Three charged spinless bosons on a sphere around a monopole

Three charged spinless bosons move on a continuous sphere of radius R = 0.5 bohr, pierced evenly by five flux quanta (all Landau levels, no Zeeman term). In units of R and ħ²/mR², and with kinetic momenta π, H = Σ½πᵢ² + ΣV over three pairs, with V = 0.5/r along the chord r. E is the lowest level with L = 11/2.

Bounds are rounded outwards (lower ones down, upper ones up). Gaps come from the printed numbers.

Shells l = 5/2, 7/2, 9/2, 11/2, … have energies 1.25, 4.75, 9.25, 14.75, … This symmetry first occurs in the configuration (5/2)³, and has 1, 2, 3, 3, 1, 6, 3, … multiplets at kinetic energies 3.75, 7.25, 10.75, 11.75, 14.25, 15.25, 17.25, … So r ≤ 2 gives E ≥ 3.75 + 3 × 0.25 = 4.5.

In Legendre polynomials 1/r = ΣPₖ and r = 4/3 − (4/5)P₁ − (4/21)P₂ − (4/45)P₃ − (4/77)P₄ − … By exchange symmetry and angular momentum J, that state and the first of some other symmetries have these numbers of pairs.
pair | J | ⟨1/r⟩ = ⟨P₀⟩ + ⟨P₁⟩ + … | ⟨r⟩ | L = 11/2 | L = 9/2 | L = 7/2 | L = 15/2
(5/2)², symmetric | 1 | 1 − 31/49 + 23/98 − 11/294 − 1/294 + … = 130/231 | 1800/1001 | 0 | 0 | 9/7 | 0
(5/2)², symmetric | 3 | 1 − 11/49 − 29/196 + 79/1764 + 19/1764 + … = 1105/1617 | 1.5366 | 14/9 | 13/6 | 2/3 | 0
(5/2)², symmetric | 5 | 1 + 25/49 + 25/196 + 25/1764 + 1/1764 + … = 4199/2541 | 0.89959 | 13/9 | 5/6 | 22/21 | 3
For L = 11/2, first order is 3.75 + 0.5 × (1.0630 + 2.3869), so E ≤ 5.475. Bazley's V ≥ Π(ΠV⁻¹Π)⁻¹Π, with Π projecting on this configuration, puts 1/⟨r⟩ for ⟨1/r⟩, giving 3.75 + 0.5 × (1.0123 + 1.6057) ≈ 5.059. The untouched levels start at 7.25, so E ≥ 5.059.

Projecting V + c on all products under a kinetic cut leaves the others above cut − 3c. For example 1/(V + 15.9) ≈ 0.0610 − 0.00168P₁ − 0.00155P₂ − 0.00145P₃ − … Against Rayleigh–Ritz there, relative to the Coulomb shift 1.65:
cut | multiplets | c | lower | upper | gap | time
10.75 | 3 | 1.7 | 5.283 | 5.437 | 9.3% | 10 ms
15.25 | 10 | 3.2 | 5.320 | 5.413 | 5.6% | 20 ms
20.75 | 26 | 5.1 | 5.342 | 5.403 | 3.7% | 40 ms
27.75 | 55 | 7.4 | 5.353 | 5.399 | 2.8% | 0.10 s
38.75 | 111 | 11.1 | 5.363 | 5.397 | 2.1% | 0.32 s
53.25 | 229 | 15.9 | 5.369 | 5.395 | 1.6% | 1.6 s
At the last cut c = 0 would give 5.324. Altogether 5.369 ≤ E ≤ 5.395. In the trial state's main configurations, the projected (and trial) state has weight 0.988 (0.986) in (5/2)³, 0.009 (0.010) in (5/2)²(7/2) and 0.002 (0.002) in (5/2)(7/2)², and its pairs average P₁ ≈ 0.078 (0.076), P₂ ≈ −0.026 (−0.027) and P₃ ≈ 0.014 (0.012).

The same method encloses those other symmetries' lowest levels.
symmetry | first in | first order | lowest level | against E
L = 9/2 | (5/2)³ | 3.75 + 0.5 × (1.4806 + 1.3771) ≈ 5.179 | [5.100, 5.117] | 0.252 to 0.295 below
L = 7/2 | (5/2)³ | 3.75 + 0.5 × (0.7236 + 0.4556 + 1.7312) ≈ 5.205 | [5.119, 5.142] | 0.227 to 0.276 below
L = 15/2 | (5/2)³ | 3.75 + 0.5 × (4.9575) ≈ 6.229 | [5.937, 5.987] | 0.542 to 0.618 above